A moment hierarchy for spins 3/2 on a ring of 4 linked tetrahedra

All 16 sites have spin s = 3/2. H = Σ J Sᵢ·Sⱼ over 28 bonds:
J = 1 on the path 1–2–…–16, 1–3, 1–4, 1–16, 2–4, 5–7, 5–8, 6–8, 9–11, 9–12, 10–12, 13–15, 13–16, 14–16
It has 4.3×10⁹ states and 128 site symmetries. Enclose its ground-state energy E₀.

Bounds are rounded outwards (lower ones down, upper ones up). Gaps and percentages come from the printed bounds.

Luttinger–Tisza. As a matrix, J + diag(μ) ⪰ 0 for μ = 2 on {1,4,5,8,9,12,13,16} and 1 on {2,3,6,7,10,11,14,15}. Then H + ½Σ μSᵢ² is a sum of squares, and E₀ ≥ −½Σ μ s(s+1) = −½(8×2×3.75 + 8×1×3.75) ≥ −45.000. With s² instead, unentangled states have ⟨H⟩ ≥ −27.000.

Or split H into solvable pieces and their symmetry images, and add up the minima. S(A) sums the spins on the sites A:
  0.5 S(1,2,3,4)² ≥ 0; likewise S(5,6,7,8)², S(9,10,11,12)² and S(13,14,15,16)²
  S₁·S₁₆ ≥ −(3/2)×(3/2 + 1) = −3.75; likewise S₄·S₅, S₈·S₉ and S₁₂·S₁₃
Subtract the squares' s(s+1) terms, 8×3.75 = 30. So E₀ ≥ −4×3.75 − 30 = −45.

Matrix-product states of spin 0 keeping 10, 30 and 44 multiplets (3 s) certify E₀ ≤ −37.712, −37.928 and −37.930. From below, minimize ⟨H⟩ over moments that obey ⟨O†O⟩ ≥ 0 for O in a growing span of operators, and two commutator conditions that any ground state meets. Quadratics are Sᵢ·Sⱼ, Sᵢ×Sⱼ and the symmetric traceless tensors SᵢᵃSⱼᵇ (also with i = j). Gaps are relative to the best trial energy, −37.930:
  the identity and the 16 spins, which is Luttinger–Tisza with the best μ (13 moments, <0.1 s): E₀ ≥ −45.000, gap 19%
  + quadratics on the 28 bonds (124 moments, 0.1 s): E₀ ≥ −38.491, gap 1.5%
  + quadratics on 52 pairs within distance 2 (256 moments, 0.3 s): E₀ ≥ −38.225, gap 0.78%
  + quadratics on all 120 pairs (399 moments, 1 s): E₀ ≥ −38.161, gap 0.61%
  + ⟨[H, Sᵢ·Sⱼ×Sₖ]⟩ = 0 (399 moments, 0.7 s): E₀ ≥ −38.145, gap 0.57%
  + ⟨[O†, [H, O]]⟩ ≥ 0 (399 moments, 2 s): E₀ ≥ −38.091, gap 0.42%
  + Sᵢ(Sⱼ·Sₖ) and Sᵢ·Sⱼ×Sₖ on connected sites (1144 moments, 5 s): E₀ ≥ −37.956, gap 0.069%
So −2.3723 ≤ E₀/16 ≤ −2.3706. Entanglement gains at least −27 + 37.93 = 10.93, and the enclosure's width, 0.026, is 0.24% of that.

The quadratics gain 6.839 in reaching −38.161. That bound falls to −38.495 (5% of the gain lost) without Sᵢ·Sⱼ, falls to −43.260 (75% of the gain lost) without Sᵢ×Sⱼ and barely changes without the tensors.

Uncertified mean ⟨Sᵢ·Sⱼ⟩ in the last relaxation (trial state in brackets), for 80 of the 120 pairs:
  distance 1: −0.03 (0.00) on 16 pairs like 1–2, −2.81 (−2.87) on 4 pairs like 1–4, −2.87 (−2.87) on 4 pairs like 1–16, −3.70 (−3.75) on 4 pairs like 2–3
  distance 2: 1.92 (1.96) on 8 pairs like 1–5, 0.02 (0.00) on 16 pairs like 1–14
  distance 3: −0.004 (0.00) on 16 pairs like 1–6
  distance 4: 1.63 (1.69) on 4 pairs like 1–9
  distance 5: −0.003 (0.00) on 8 pairs like 2–10
The pieces' gap of 19% arises as the trial state's unrounded correlations give 0.5 S(1,2,3,4)² ≈ 0.88 against 0 and S₁·S₁₆ ≈ −2.87 against −3.75.

With ⟨H⟩ at most the trial energy, quadratics and commutators certify that in any ground state ⟨Sᵢ·Sⱼ⟩, averaged over the 16 pairs like 1–2, is in [−1.77, 0.01], which leaves its sign open. Likewise S(S+1) ≤ 1.5, so the total spin is 0.